Lower bounds from spin-reflection positivity for o-xylylene in the Pariser–Parr–Pople model

The molecule is C₈H₈, with the SMILES C=C1C=CC=CC1=C. Its eight carbons, numbered in that order, have one π orbital each, and the eight bonds are 1–2–…–8 and 2–7. The Hamiltonian is H = −t Σ hᵢⱼ + U Σ nᵢ↑nᵢ↓ + Σ Vᵢⱼ(nᵢ − 1)(nⱼ − 1), where hᵢⱼ = Σσ (c†ᵢσ cⱼσ + h.c.) hops along a bond. Here t = 2.4 eV and U = 8 eV. The geometry is idealized as flat, with bonds of 1.4 Å, regular rings and radial bonds from the rings. The last sum has each pair of atoms once. At r Å apart, Vᵢⱼ is the screened form U/(2√(1 + 0.6117r²)) rounded to 0.01 eV, which at the shortest distances gives 2.70 eV at 1.40 Å, 1.87 eV at 2.42 Å and 1.66 eV at 2.80 Å.

E(M) is the lowest energy of this finite lattice model with eight π electrons and Sᶻ = M, that is, with total spin at least M. We certify these energies and the spin gap.

Bounds are rounded outwards (lower ones down, upper ones up), unless marked ≈. Differences and percentages come from the printed numbers.

Atoms 1, 3, 5 and 7 form one sublattice, against four in the other, and we start from half the difference, M = 0. Exchange particles and holes for the down spins, with a sign on one sublattice. A state becomes a 70×70 matrix W, indexed by the occupations a of four up electrons and b of four down holes. H acts as L(W) = TW + WT + D∘W, where T is the spinless hopping, ∘ multiplies entries, and D(a, b) = ½Σᵢⱼ Vᵢⱼ(aᵢ − bᵢ)(aⱼ − bⱼ) with Vᵢᵢ = 8 eV. Moving one electron from atom 1 to 2 costs D = 8 − 2.7 = 5.3 eV. The matrix V has no eigenvalue below 4.61 eV, so the cross term −a·Vb is minus a Gram matrix.

Replacing a Hermitian W by |W| can't raise that term and changes no other, so some lowest state has W₀ ⪰ 0 (Lieb). If W ≻ 0 and L(W) ⪰ eW, then E(0) tr(W₀W) = tr(W₀L(W)) ≥ e tr(W₀W). This matrix form of Barta's bound needs only 70×70 factorizations for 4,900 amplitudes. The Hückel levels are ±5.264, ±3.108, ±2.864 and ±0.708 eV. W = 1 has L(W) = 2T, so the lowest four give e ≈ 2×(−11.944) = −23.888 eV. The best determinant found gives −13.67982 eV and a converged Lanczos vector −15.12768 eV. Errors below are measured from the latter, as shares of the correlation energy between the two, 1.44786 eV.

The matrix exp(−βT) is a projected spin-density-wave state, and multiplying its entries by exp(−gD), a Jastrow factor, keeps it positive (β and g are in 1/eV). With tr W² = 1 and δ = 10⁻⁷ added to the diagonal, the largest e and the Rayleigh quotient bracket E(0) (a dash is below −100):

β | g = 0 | g = 0.02 | g = 0.05 | g = 0.07 | g = 0.1
0.2 | [−17.0, −12.6] | [−17.3, −12.1] | [−17.9, −11.3] | [−18.3, −10.6] | [−18.8, −9.6]
0.4 | [–, −14.28] | [−41, −14.50] | [−16.04, −14.46] | [−16.2, −14.21] | [−16.8, −13.5]
0.5 | [–, −14.17] | [−64, −14.58] | [−18.8, −14.81] | [−15.82, −14.73] | [−16.4, −14.28]
1 | [–, −13.4] | [–, −14.13] | [−40, −14.78] | [−30, −14.97] | [−26, −14.92]
2 | [–, −13.0] | [–, −13.7] | [−72, −14.49] | [−56, −14.74] | [−42, −14.79]
5 | [–, −12.8] | [–, −13.6] | [–, −14.37] | [–, −14.64] | [–, −14.71]

The best lower bound here, at β = 0.5 and g = 0.07, errs by 48%, and the best upper bound, at β = 1 and g = 0.07, by 11%. The latter state's own lower bound is worse than that of W = 1. Lanczos vectors grown from W = 1 needn't be positive, so δ is tuned for their lower bounds.

steps | least eigenvalue of W | δ | E(0) ≥ | error | E(0) ≤ | error
4 | −0.03 | 0.1 | −17.32 | 151% | −13.445 | 116%
8 | −0.003 | 0.1 | −16.36 | 85% | −15.064 | 4.4%
12 | −10⁻⁴ | 0.01 | −15.43 | 21% | −15.1255 | 0.15%
16 | 4×10⁻⁴ | 0.001 | −15.224 | 6.7% | −15.12764 | 0.0028%

After 54 Lanczos steps, W's eigenvalues begin 0.864, 0.370, 0.185, 0.158 and 0.127. With δ = 10⁻⁷ it proves −15.12770 ≤ E(0) ≤ −15.12768 eV, in 0.04 s. Other sectors go the same way.

M | size of W | free electrons | E(M) ≥ | E(M) ≤ | E(M) − E(M − 1)
0 | 70 | −23.888 | −15.1277 | −15.1276 | –
1 | 56 | −22.472 | −14.3292 | −14.3291 | [0.7984, 0.7986]
2 | 28 | −16.744 | −10.7750 | −10.7749 | [3.5541, 3.5543]
3 | 8 | −10.528 | −6.5220 | −6.5219 | [4.2529, 4.2531]
4 | 1 | 0.000 | 0.0000 | 0.0000 | [6.5219, 6.5220]

So the ground state is a singlet, and the lowest state of higher spin is 0.7984 to 0.7986 eV above it, against 1.416 eV for free electrons.